Lower bounds from smaller clusters, for a biexciton with hole masses 3 and 1.5 and electron masses 1.5 and 1

Four point charges move in continuous three-dimensional space, with H = Σ pᵢ²/2mᵢ + Σᵢ<ⱼ qᵢqⱼ/rᵢⱼ and ħ = 1. Particles 1 to 4 have charges +1, +1, −1, −1 and masses 3, 1.5, 1.5, 1. E is the bottom of the spectrum, at zero total momentum. Labels such as 13 name groups of particles. Bound E by splitting H.

Bounds are rounded outwards (lower ones down, upper ones up), with the hydrogen molecules' inverse masses rounded down. Gaps, and percentages of them, come from the printed numbers.

If H is split into pieces, E is at least the sum of their ground energies. An attraction −g/r with kinetic energy νk²/2, where the momentum k is conjugate to the separation, has the ground energy −g²/(2ν). An isolated pair has ν = 1/mᵢ + 1/mⱼ:
attracting pairs | g | ν | energy alone
13 | 1 | 1 | −0.5
14 | 1 | 4/3 | −0.375
23 | 1 | 4/3 | −0.375
24 | 1 | 5/3 | −0.3

Drop the repulsions (12, 34) and divide each particle's kinetic energy equally among its attractions. Rounded down, the pairs get ν₁₃ = 0.5; ν₁₄ = ν₂₃ = 2/3; ν₂₄ = 5/6, so E ≥ −½[1/0.5 + 2 × 1/(2/3) + 1/(5/6)] = −3.1000. Better, particle 1 gives 0.66 to 13 and 0.34 to 14; 2 gives 0.67 to 23 and 0.33 to 24; 3 gives 0.67 to 13 and 0.33 to 23; 4 gives 0.55 to 14 and 0.45 to 24. Then ν₁₃ = ν₂₃ = 2/3; ν₁₄ = 0.6633; ν₂₄ = 0.67, and E ≥ −½[2 × 1/(2/3) + 1/0.6633 + 1/0.67] ≥ −3.0001.

At zero total momentum p₁ can be eliminated, and any combination Σcₙpₙ with cⱼ − cᵢ = 1 (and c₁ = 0) is conjugate to the separation of i and j. A semidefinite program picks
k₁₃ = 0.504p₂ + p₃ + 0.303p₄, ν₁₃ = 0.813
k₁₄ = 0.385p₂ + 0.217p₃ + p₄, ν₁₄ = 0.96
k₂₃ = −0.638p₂ + 0.362p₃ − 0.171p₄, ν₂₃ = 0.953
k₂₄ = −0.496p₂ − 0.119p₃ + 0.504p₄, ν₂₄ = 1.06
To three decimals, Σνk² is 0.998p₂² + 0.998p₃² + 1.332p₄² + 0.665p₂·p₃ + 0.665p₂·p₄ + 0.664p₃·p₄, and twice the kinetic energy is p₂² + p₃² + 1.333p₄² + 0.667p₂·p₃ + 0.667p₂·p₄ + 0.667p₃·p₄. Unrounded, the latter minus the former is positive semidefinite. So E ≥ −½[1/0.813 + 1/0.96 + 1/0.953 + 1/1.06] ≥ −2.1322.

A triple can also keep part of a repulsion. Each takes a positive part of the kinetic form, which fixes its three ν (rounded here, with their shares of the isolated values; the rest of each is spent in triples that lack that pair). Its energy is at least inf (hφ)/φ for its Hamiltonian h and any φ > 0 (Barta). Here log φ is a polynomial of 255 terms in compactified distances, and Bernstein expansions verify the infimum. With optimized shares:
134: potential −0.51/r₁₃ − 0.61/r₁₄ + 0.6/r₃₄, with ν₁₃ = 0.4849 (48%), ν₁₄ = 0.6608 (50%), ν₃₄ = 0.2231 (13%). Its pair 14 alone would have −0.2816, and the triple is above −0.28487.
234: potential −0.33/r₂₃ − 0.47/r₂₄ + 0.4/r₃₄, with ν₂₃ = 0.4421 (33%), ν₂₄ = 0.6966 (42%), ν₃₄ = 0.0645 (3.9%). Its pair 24 alone would have −0.1586, and the triple is above −0.15941.
123: potential −0.49/r₁₃ − 0.67/r₂₃ + 0.62/r₁₂, with ν₁₃ = 0.5024 (50%), ν₂₃ = 0.8245 (62%), ν₁₂ = 0.1010 (10%). Its pair 23 alone would have −0.2722, and the triple is above −0.27445.
124: potential −0.39/r₁₄ − 0.53/r₂₄ + 0.38/r₁₂, with ν₁₄ = 0.6083 (46%), ν₂₄ = 0.8530 (51%), ν₁₂ = 0.0597 (6.0%). Its pair 24 alone would have −0.1647, and the triple is above −0.18924.
So E ≥ −0.28487 − 0.15941 − 0.27445 − 0.18924 ≥ −0.9080.

Alternatively, keep all six forces. At each distance R of its nuclei, a hydrogen molecule's electrons lie above the clamped curve W(R), which includes 1/R and is bounded below separately. Let −ε(s) be the resulting lower bound on the nuclear motion sk²/2 + W, so that ε(0) = 1.1746. Let 3 and 4 play the molecule's electrons, with an inverse mass of at least a = 0.6666, and keep only the relative motion of 1 and 2, whose inverse masses, rounded down, add up to ν = 0.9999. Scaling gives s = ν/a ≥ 1.5, and E ≥ −ε/a = −1.0118/0.6666 ≥ −1.5179. Better, give a share θ of the whole potential to this molecule, with a = 0.6666, and the rest to a second, of opposite charges, in which 1 and 2 play the electrons, with inverse mass b = 0.3333. What is left lets the nuclei vibrate with s = (0.9999 − 2b)/a ≥ 0.5 and (1.6666 − 2a)/b ≥ 1. So E ≥ −1.0194θ²/a − 1.0118(1 − θ)²/b, whose maximum, near θ = 0.665, is at least −1.0170. The value ε = 1.0118 isn't set by the well, but is all that is proved about W beyond R = 170.

From above, 200 correlated Gaussians give E ≤ −0.8088, in ball arithmetic. Relative to that energy:
pieces | E ≥ | gap | seconds
pairs, equal shares | −3.1000 | 283% | –
pairs, tuned shares | −3.0001 | 271% | –
pairs, mixed momenta | −2.1322 | 164% | 0.04
triples | −0.9080 | 12% | 99
one hydrogen molecule | −1.5179 | 88% | –
two hydrogen molecules | −1.0170 | 26% | –
Thus −0.9080 ≤ E ≤ −0.8088, from the row for triples. Triples close 93% of the gap that pairs leave.

The rest is uncertified. The triples' own trial energies add up to −0.9021, so up to about 5.9% of their gap comes from bounding them, and the rest from the splitting. With the repulsions dropped, the best triples would give about −2.06. In the Gaussian state the repulsion is 0.313 (12) and 0.305 (34), or 47% of the pairs' gap of 1.3234. Each triple's mean in that state exceeds its bound. The last column is the loss, relative to |E|, of the best splitting without that triple and its copies.
triple | mean | excess, over all copies | loss without it
134 | −0.25686 | 0.02801 | 21%
234 | −0.13549 | 0.02392 | 14%
123 | −0.25022 | 0.02423 | 28%
124 | −0.16629 | 0.02295 | 17%

The relaxations' optimal ⟨1/r⟩, beside the Gaussian state's:
pairs | coupling | pairs' optimum | triples' optimum | Gaussians
12 | +1 | dropped | 0.34 | 0.313
13 | −1 | 1.23 | 0.77 | 0.865
14 | −1 | 1.04 | 0.57 | 0.414
23 | −1 | 1.05 | 0.56 | 0.413
24 | −1 | 0.943 | 0.53 | 0.544
34 | +1 | dropped | 0.29 | 0.305